How a Zeeman field on C5 polarizes the rest of divinylamine

Divinylamine, C₄H₇N, is the planar all-trans zigzag CH₂–CH–NH–CH–CH₂, numbered 1 to 5 in that order. Its chain bonds lie in the yz plane at ±30° to +y, with the even atoms towards +z, and all its angles are 120°. Its bonds, and their symmetric copies, are C1–C2 = 1.35, C2–N3 = 1.39, C–H = 1.09 and N–H = 1.01 Å. Ĥ is the Coulomb Hamiltonian of 6 π electrons (32 more are frozen) in 5 orbitals: π₁² π₂² π₃² of Hartree–Fock (RHF) in cc-pVDZ, and the 2 virtual π combinations closest to the STO-3G space. Its rounded integrals define a finite-basis problem, not the continuum one. Energies are in Eh, with totals counted from E(RHF) = −209.957 Eh. The Fock levels are π₁ −0.544 (58% on N3), π₂ −0.378 (26% each on C1 and C5), π₃ −0.279, π₄ 0.274 (26% each on C2 and C4) and π₅ 0.342 (27% each on C2 and C4). Percentages are uncertified weights of orbitals on atoms and, below, of vectors in excitations i → a of the RHF determinant (only the largest are listed).

ψ is the lowest of 28 ¹A₁ states (in C₂v), with energy E₀. Let O_b be the π spin S_z on atom b, in Löwdin-orthogonalized projections of the valence STO-3G functions. Adding −εO_a to Ĥ, where a is C5, changes ⟨O_b⟩ by εR_b to first order. Bound R_b, first when b is C2. Bounds are rounded outwards. Widths are taken from the printed bounds; other table entries, intermediate steps and diagnostics use unrounded values.

As an exception, the self-response's ratio to the uncoupled one comes from the printed numbers. Its range is rounded outwards.

R_b = 2⟨f|K⁻¹|g⟩, where K = Ĥ − E₀, and f and g are O_aψ and O_bψ, both triplets. An untimed diagonalization, then verified, supplies ψ and the gap in K ⪰ Δ for each symmetry in which f has a part:
symmetry | states | lowest state | Δ | f consists of | ‖f‖ | ‖g‖ | ⟨f, g⟩
³A₁ | 21 | 48% π₃ → π₅ | 0.222 | 51% π₂ → π₄ and 40% π₃ → π₅ | 0.2812 | 0.2832 | −0.0724
³B₂ | 24 | 69% π₃ → π₄ | 0.206 | 54% π₃ → π₄ and 35% π₂ → π₅ | 0.2905 | 0.2837 | 0.0736

For any x and y, with residuals r = f − Kx and s = g − Ky, J = ⟨f, y⟩ + ⟨x, s⟩ is off by ⟨r|K⁻¹|s⟩. As ‖2K⁻¹ − 1/Δ‖ ≤ 1/Δ, R_b lies in 2J + (⟨r, s⟩ ± ‖r‖‖s‖)/Δ, summed over symmetries (Barnsley–Robinson). With x = y = 0 this is (−0.07245 ± 0.2812×0.2832)/0.222 + (0.07360 ± 0.2905×0.2837)/0.206 ≈ [−0.73, 0.79]. Taking x = f/ω, with f's mean excitation energy ω = 0.227 and 0.214, and y likewise, gives 0.0282 + (−0.004154 ± 0.04406×0.1205)/0.222 + (0.005710 ± 0.05959×0.1147)/0.206 ≈ [−0.02, 0.10]. Later rows make J stationary in larger spaces: the span of O_cψ over all atoms c, or excitations of the determinant. Widths are relative to the uncertified R_b = 0.0392.
x and y | dimension | ms | 2J | centre shift | ± | R_b | relative width | R_a
x = y = 0 | 0 | 0.9 | 0 | 0.031 | 0.759 | [−0.73, 0.79] | 3880% | [0.00, 1.54]
x ∝ f, y ∝ g | 2 | 0.9 | 0.028 | 0.009 | 0.057 | [−0.02, 0.10] | 306% | [1.485, 1.538]
span of all O_cψ | 4 | 1 | 0.0395 | −0.0002 | 0.0074 | [0.031, 0.047] | 41% | [1.503, 1.519]
singles | 6 | 1 | 0.033 | 0.031 | 0.385 | [−0.33, 0.45] | 1990% | [1.30, 2.16]
up to doubles | 24 | 1 | 0.028 | 0.036 | 0.366 | [−0.31, 0.43] | 1890% | [1.32, 2.14]
up to triples | 42 | 1 | 0.0392 | 0.00009 | 0.0006 | [0.0386, 0.0399] | 3.3% | [1.50748, 1.50821]

The 4 vectors made from the correlated ψ give an interval 46 times narrower than the 24 excitations of the determinant.

For all atoms, beside the uncertified sum over uncoupled RHF orbitals:
b | bonds from C5 | ⟨f, g⟩ | uncoupled | x ∝ f, y ∝ g | span of all O_cψ | up to triples | first of all the trial spaces to fix the sign
C5 | 0 | 0.1634 | 0.383 | [1.485, 1.538] | [1.503, 1.519] | [1.50748, 1.50821] | x ∝ f, y ∝ g
C4 | 1 | −0.1460 | −0.319 | [−1.36, −1.24] | [−1.308, −1.292] | [−1.2985, −1.2972] | x ∝ f, y ∝ g
N3 | 2 | −0.0132 | −0.044 | [−0.162, −0.137] | [−0.158, −0.146] | [−0.15163, −0.15115] | x ∝ f, y ∝ g
C2 | 3 | 0.0011 | −0.002 | [−0.02, 0.10] | [0.031, 0.047] | [0.0386, 0.0399] | span of all O_cψ
C1 | 4 | −0.0053 | −0.018 | [−0.124, −0.071] | [−0.106, −0.090] | [−0.09829, −0.09756] | x ∝ f, y ∝ g

Alternation of the sign with the number of bonds provably fails at N3, C2 and C1. The uncoupled estimate has the wrong sign at C2. By the best bounds on R_a, the self-response is 3.93 to 3.94 times the uncoupled one.